The best order of 5 unequal ions in a linear harmonic trap

5 classical particles move on the x axis: 2 of kind A (charge q = 1, trap energy 0.5x²) and 3 of kind B (charge q = 4, trap energy 2x² − 0.8x). A pair at distance r adds qq′/r. Find the order in the ground state, and enclose its energy E₀.

Bounds, including the cost of other orders, are rounded outwards (lower ones down, upper ones up), and the closest rival's energy down and its slack up. Percentages come from the printed bounds.

In a fixed order each pair energy is convex in x′ − x, so it lies above its tangent at trial positions, a constant force qq′/r². The particles then decouple. With G the net force on one from the others and the linear term, minimizing kx²/2 − Gx, where k = q, gives E ≥ E_trial − Σ (kx − G)²/(2k) for that whole order. Take AABBB at −2.9, −2.1, −0.9, 0.6, 2.2. For each later particle, a row gives the distance, the pair energy and the force on that particle.
A₁ | 0.8, 1.25, 1.563 | 2, 2, 1 | 3.5, 1.1429, 0.327 | 5.1, 0.7843, 0.154
A₂ | 1.2, 3.3333, 2.778 | 2.7, 1.4815, 0.549 | 4.3, 0.9302, 0.216
B₃ | 1.5, 10.6667, 7.111 | 3.1, 5.1613, 1.665
B₄ | 1.6, 10, 6.25
particle | G | kx | slack
A₁ | −3.044 | −2.9 | 0.010
A₂ | −1.98 | −2.1 | 0.0072
B₃ | −4.198 | −3.6 | 0.045
B₄ | 2.537 | 2.4 | 0.0023
B₅ | 9.085 | 8.8 | 0.010
The rows' pair energies sum to 5.1772 + 5.745 + 15.828 + 10, and the trap adds 16.9100. The minimum for AABBB is therefore in [53.585, 53.661].

trial for AABBB | lower | upper | gap/E₀
equal spacing 1.3 from −3.2, matched to the equilibrium | 46.5 | 55.5 | 17%
equilibrium rounded to 0.1 | 53.585 | 53.661 | 0.14%
equilibrium rounded to 0.01 | 53.6421 | 53.6452 | 0.0058%
equilibrium rounded to 0.001 | 53.644677 | 53.644759 | 0.00015%

The closest rival, ABBBA, taken at −2.8, −1.4, 0.2, 1.7, 3, has the unbalanced forces 0.087, 0.319, −0.927, 0.607, 0.113, so it can't go below its energy less its slack, 54.294 − 0.177 = 54.117. Certifying all 10 orders at their equilibria, in interval arithmetic, took under 0.01 s.
rank | order | spacings | E, at least
1 | AABBB | 0.82, 1.18, 1.53, 1.62 | 53.644749
2 | ABBBA | 1.39, 1.56, 1.55, 1.31 | 54.267
3 | ABABB | 1.37, 1.03, 1.03, 1.61 | 54.408
4 | ABBAB | 1.38, 1.55, 1.02, 1.10 | 54.65
5 | BABBA | 1.07, 1.04, 1.54, 1.31 | 55.42
6 | BAABB | 1.02, 0.60, 0.99, 1.60 | 55.74
7 | BBBAA | 1.61, 1.51, 1.12, 0.79 | 55.77
8 | BBABA | 1.60, 1.00, 1.05, 1.30 | 55.81
9 | BABAB | 1.06, 1.03, 1.01, 1.09 | 55.82
10 | BBAAB | 1.58, 0.96, 0.59, 1.05 | 56.38
The first equilibrium's energy is at most 53.644750. So 53.644749 ≤ E₀ ≤ 53.644750, and the ground state is AABBB. Any other order costs at least 0.62 more, about 1.2% of E₀.